Fermions at fillings 2/7, 4/9 and 2/3 of the lowest Landau level, with V₁ = 1, V₃ = 0.2, V₅ = 0.5 and V₇ = 0.5

Spin-polarized fermions on the infinite plane are confined to the lowest Landau level, with ν particles per flux quantum. A pair with relative angular momentum m costs Vₘ, with V₁ = 1, V₃ = 0.2, V₅ = 0.5 and V₇ = 0.5, and all others zero. We bound e, the least energy per particle, in this projected model.

Bounds are rounded outwards: lower ones down, and upper ones (the trial states' energies) up. Gaps and percentages come from the printed numbers.

The guiding centres Rⱼ have a structure factor s = ⟨|Σⱼ exp(ik·Rⱼ)|²⟩/N ≥ 0, averaged over angles and without the mean density's peak. Write x = k² and [f] = ∫s f exp(−x/2) dx. A particle has on average aₘ = 2ν − 2(−1)ᵐ + [Lₘ] ≥ 0 partners of relative angular momentum m, with Laguerre's Lₘ(x). The statistics make aₘ = 0 for even m. Pairs of holes can't be negative in number either, so aₘ ≥ 8 − 4/ν for odd m. With U = L₁ + 0.2L₃ + 0.5L₅ + 0.5L₇ = 11/5 − (38/5)x + (161/20)x² − (227/60)x³ + (5/6)x⁴ − (11/120)x⁵ + (7/1440)x⁶ − (1/10080)x⁷, e = ½ΣVₘaₘ = 2.2ν + 2.2 + [U]/2. Since s ≥ 0, any W ≤ U has [W] ≤ [U]. A certificate is a W whose moment the constraints bound from below. Interval arithmetic proves each inequality for all x > 0.

Those are the pair constraints. For three-fermion operators O, ⟨O†O + OO†⟩ ≥ 0 gives matrix conditions on the same unknowns. T2 is for a pair with odd m and a hole with angular momentum j about it, up to some m + j. Its diagonal is aₘ/4 + [ψ] ≥ 1, where ψ = 2(i!/(i + l)!) xˡ Lᵢ⁽ˡ⁾(x)² exp(−x/2), i = min(m, j) and l = |m − j|. T1 is for three particles, up to some total angular momentum, and starts with 3a₁ + a₃ ≥ 16 − 16/(3ν).

ν = 2/7.
W = −0.555L₀ + 0.624L₁ − 0.293L₂ − 0.146L₄ + 0.401L₅ − 0.068L₆ + 0.462L₇ − 0.015L₈ + 0.003L₁₀ + 0.002L₁₁ = 0.415 − 4.217x + 11.348x²/2 − 18.086x³/6 + 17.249x⁴/24 − 10.535x⁵/120 + 4.3x⁶/720 − 1.362x⁷/5040 + 0.45x⁸/40320 − 0.14x⁹/362880 + 0.025x¹⁰/3628800 − 0.002x¹¹/39916800 ≤ U

x | 0.5 | 1 | 1.6 | 4.8 | 7 | 11.5 | 15
U | −0.011 | −0.387 | −0.270 | −4.787 | −3.838 | −31.82 | −70.42
W | −0.610 | −0.506 | −0.271 | −4.790 | −4.199 | −31.89 | −75.63

So [W] = −5.126 − 0.83ν + 0.624a₁ + 0.401a₅ + 0.462a₇ + 0.002a₁₁, and e ≥ 99/35 − 18771/7000 = 0.147.

ν = 4/9. Use T2 for m = 1 and j = 5, with ψ = (1/60)x⁴(5 − x)² exp(−x/2). The optimum with pair constraints alone violates it, with a₁/4 + [ψ] = 0.502.
W = −1.841L₀ + 0.1865L₁ − 0.958L₂ − 0.476L₄ + 0.065L₅ − 0.219L₆ + 0.5L₇ + 0.746ψ = −2.7425 + 1.1225x + 4.051x²/2 − 11.866x³/6 + 14.064x⁴/24 − 9.251x⁵/120 + 3.281x⁶/720 − 0.5x⁷/5040 + 0.746ψ ≤ U

x | 0.5 | 1 | 2.1 | 4 | 5.5 | 7 | 10 | 17.1
U | −0.011 | −0.387 | −0.435 | −3.781 | −4.876 | −3.838 | −16.42 | −341
W | −1.876 | −0.938 | −0.435 | −3.870 | −4.878 | −4.644 | −29.98 | −342

So [W] = −7.745 + 5.485ν + 0.065a₅ + 0.5a₇ + 0.746(a₁/4 + [ψ] − 1), and e ≥ 143/45 − 9553/3600 = 629/1200.

ν = 2/3.
W = −0.8L₀ + 0.5L₁ − 0.35L₂ − 0.14L₄ + 0.43L₅ − 0.04L₆ + 0.5L₇ = 0.1 − 4.65x + 13.01x²/2 − 20.44x³/6 + 18.91x⁴/24 − 10.69x⁵/120 + 3.46x⁶/720 − 0.5x⁷/5040 ≤ U

x | 0.5 | 1 | 2.1 | 4 | 6 | 10 | 16.2
U | −0.011 | −0.387 | −0.435 | −3.781 | −4.571 | −16.42 | −160
W | −0.978 | −0.748 | −0.448 | −3.903 | −4.595 | −18.24 | −168

So [W] = −419/150 + 0.5(a₁ − 2) + 0.43(a₅ − 2) + 0.5(a₇ − 2), and e ≥ 11/3 − 419/300 = 2.27.

Upper bounds come from Hartree–Fock states. Uniform occupation gives 2νΣVₘ, and each density wave adds its direct energy less its exchange. Laughlin's 1/p state has aₘ = 0 for m < p, so its energy is at most the largest that the constraints then allow. Three crystals that converged poorly are left out.

State | ν = 2/7 | ν = 4/9 | ν = 2/3
uniform occupation | 1.258 | 1.96 | 2.934
stripes | 0.799 (period 3.1) | 1.51 (period 3.2) | 2.696 (period 3.1)
triangular Wigner crystal | 1.038 | 1.49 | 2.790 (of holes)
triangular crystal of 2-particle bubbles | 0.957 | – | –
triangular crystal of 3-particle bubbles | 0.963 | – | 2.781 (of holes)
triangular crystal of 4-particle bubbles | 1.124 | 1.70 | 2.823 (of holes)
Laughlin fluid | 1.539 (1/3 with quasiholes) | – | –
domains of Laughlin's 1/3 and 2/3 | – | 2.25 | 2.961

Optimized lower bounds follow, first from the pair constraints up to a given m, and last with one group of them left out.

Constraints | ν = 2/7 | ν = 4/9 | ν = 2/3 | Time
m ≤ 7 | 0.067 | 0.43 | 2.281 | 0.04 s
m ≤ 11 | 0.150 | 0.44 | 2.318 | 0.06 s
m ≤ 15 | 0.156 | 0.44 | 2.319 | 0.07 s
m ≤ 19 | 0.160 | 0.44 | 2.322 | 0.08 s
pairs and T1 to 15 | 0.160 | 0.85 | 2.322 | 0.2 s
pairs and T2 to 4 | 0.160 | 0.44 | 2.322 | 0.1 s
pairs and T2 to 10 | 0.176 | 0.90 | 2.349 | 0.5 s
pairs and T1 to 15 and T2 to 16 | 0.199 | 0.99 | 2.371 | 1.3 s
m ≤ 19 without aₘ ≥ 0 | −1.007 | 0.19 | 2.322 | –
m ≤ 19 without hole pairs | – | – | 1.877 | –

With gaps relative to the best trial energy:
At ν = 2/7, 0.199 ≤ e ≤ 0.799 (75%); T1 and T2 close 6.1% of the gap that pairs leave.
At ν = 4/9, 0.99 ≤ e ≤ 1.49 (34%); T1 and T2 close 52% of the gap that pairs leave.
At ν = 2/3, 2.371 ≤ e ≤ 2.696 (12%); T1 and T2 close 13% of the gap that pairs leave.

The first amplitudes at the relaxations' optima are uncertified, and 0 means under 0.0005.

m | 1 | 3 | 5 | 7
ν = 2/7: aₘ with pair constraints | 0 | 1.61 | 0 | 0
with T1 and T2 | 0 | 1.99 | 0 | 0
in the best trial state | 0.45 | 1.61 | 0.73 | 0.92
ν = 4/9: aₘ with pair constraints | 0 | 4.49 | 0 | 0
with T1 and T2 | 0.54 | 3.15 | 1.09 | 0.55
in the best trial state | 0.83 | 2.32 | 2.05 | 1.29
ν = 2/3: aₘ with pair constraints | 2.00 | 3.22 | 2.00 | 2.00
with T1 and T2 | 2.00 | 3.40 | 2.13 | 2.00
in the best trial state | 2.30 | 2.93 | 2.48 | 2.53